A relativistic kinetic energy with a quadratic-plus-cubic potential in two dimensions

(a) A particle in two dimensions has H = √(p² + M²) + V with M = 1/2 and V = r³/4 + 2r² (ħ = c = 1). Enclose its lowest energy E₀ with angular momentum ℓ = 1.
(b) As in (a), with V = 2r³ + 2r².
(c) As in (a), with V = 9r³ + 2r².

Bounds are rounded outwards (lower ones down, upper ones up). Gaps and percentages come from the rounded numbers as printed.

(a) Writing ψ = re^(iθ)f(r) makes f a radial function in 4 dimensions, on which |p| acts as it does there. As e^(−t|p|) preserves positivity, Barta's |p| ≥ (|p|φ)/φ holds for φ > 0. On the Poisson kernel b(b² + r²)^(−5/2), and on its integral over b, |p| acts as −∂/∂b. By Cauchy–Schwarz, √(p² + M²) ≥ k|p| + M√(1 − k²) for 0 ≤ k ≤ 1.

φ = (4/9 + r²)^(−3/2) gives |p| ≥ 2/(4/9 + r²). With k = 24/25 and U = V + (24/25)(2/(4/9 + r²)),
  (9r² + 4)(U − 31/10) = 9r⁵/4 + 18r⁴ + r³ − 199r²/10 + 122/25 = (r − 2/3)²(9r³/4 + 21r² + 28r + 41/10) + 4(r − 157/180)² + 119/8100 ≥ 0
so E₀ ≥ 31/10 + 7/50 = 81/25 = 3.24.

φ = (1 + r²)^(−5/2) gives |p| ≥ (4 − r²)/(1 + r²). With k = 24/25 and U = V + (24/25)((4 − r²)/(1 + r²)),
  (r² + 1)(U − 83/25) = r⁵/4 + 2r⁴ + r³/4 − 57r²/25 + 13/25 = r(r − 2/3)²(r²/4 + 7r/3 + 13/4) + (325/324)(r − 18/25)² + 107r²/8100 ≥ 0
so E₀ ≥ 83/25 + 7/50 = 173/50 = 3.46.

Upper bound. The state f = e^(−a²r²/2) has ⟨H⟩ ≤ √(2a² + 1/4) + 15√π/(32a³) + 4/a², by concavity of the root. That is least near a = 1.89, and a = 2 gives E₀ ≤ √33/2 + 15√π/256 + 1 < 3.98.

So 3.46 ≤ E₀ ≤ 3.98, a gap of 16% of the height above M + min V (3.31). Numerically (uncertified) E₀ ≈ 3.805. On the same scale the lower bounds 3.24 and 3.46 miss it by 17% and 10%, and the upper by 5.3%.

(b) φ = (1/4 + r²)^(−3/2) gives |p| ≥ (3/2)/(1/4 + r²). With k = 24/25 and U = V + (24/25)((3/2)/(1/4 + r²)),
  (4r² + 1)(U − 351/100) = 8r⁵ + 8r⁴ + 2r³ − 301r²/25 + 9/4 = (r − 3/5)²(8r³ + 88r²/5 + 506r/25 + 5051/1125) + (64/45)(r − 267/400)² ≥ 0
so E₀ ≥ 351/100 + 7/50 = 73/20 = 3.65.

φ = (16/25 + r²)^(−5/2) gives |p| ≥ (16/5 − 5r²/4)/(16/25 + r²). With k = 24/25 and U = V + (24/25)((16/5 − 5r²/4)/(16/25 + r²)),
  (25r² + 16)(U − 15/4) = 50r⁵ + 50r⁴ + 32r³ − 367r²/4 + 84/5 = (r − 3/5)²(50r³ + 110r² + 146r + 877/20) + 3r/50 + 507/500 ≥ 0
so E₀ ≥ 15/4 + 7/50 = 389/100 = 3.89.

Upper bound. The state f = e^(−a²r²/2) has ⟨H⟩ ≤ √(2a² + 1/4) + 15√π/(4a³) + 4/a², by concavity of the root. That is least near a = 2.29, and a = 7/3 gives E₀ ≤ √401/6 + 405√π/1372 + 36/49 < 4.60.

So 3.89 ≤ E₀ ≤ 4.60, a gap of 18% of the height above M + min V (3.90). Numerically (uncertified) E₀ ≈ 4.404. On the same scale the lower bounds 3.65 and 3.89 miss it by 19% and 13%, and the upper by 5.0%.

(c) φ = (1/4 + r²)^(−3/2) gives |p| ≥ (3/2)/(1/4 + r²). With k = 24/25 and U = V + (24/25)((3/2)/(1/4 + r²)),
  (4r² + 1)(U − 13/3) = 36r⁵ + 8r⁴ + 9r³ − 46r²/3 + 107/75 = r(r − 5/12)²(36r² + 38r + 413/12) + (27/4)(r − 9/20)² + 863r/8640 + 287/4800 ≥ 0
so E₀ ≥ 13/3 + 7/50 = 671/150 > 4.47.

φ = (9/25 + r²)^(−5/2) gives |p| ≥ (12/5 − 5r²/3)/(9/25 + r²). With k = 24/25 and U = V + (24/25)((12/5 − 5r²/3)/(9/25 + r²)),
  (25r² + 9)(U − 75/16) = 225r⁵ + 50r⁴ + 81r³ − 2227r²/16 + 1233/80 = r(r − 1/2)²(225r² + 275r + 1199/4) + (1469/16)(r − 1199/2938)² + 57103/470080 ≥ 0
so E₀ ≥ 75/16 + 7/50 = 1931/400 > 4.82.

Upper bound. The state f = e^(−a²r²/2) has ⟨H⟩ ≤ √(2a² + 1/4) + 135√π/(8a³) + 4/a², by concavity of the root. That is least near a = 3.00, and a = 3 gives E₀ ≤ √73/2 + 5√π/8 + 4/9 < 5.83.

So 4.82 ≤ E₀ ≤ 5.83, a gap of 20% of the height above M + min V (5.07). Numerically (uncertified) E₀ ≈ 5.572. On the same scale the lower bounds 4.47 and 4.82 miss it by 22% and 15%, and the upper by 5.1%.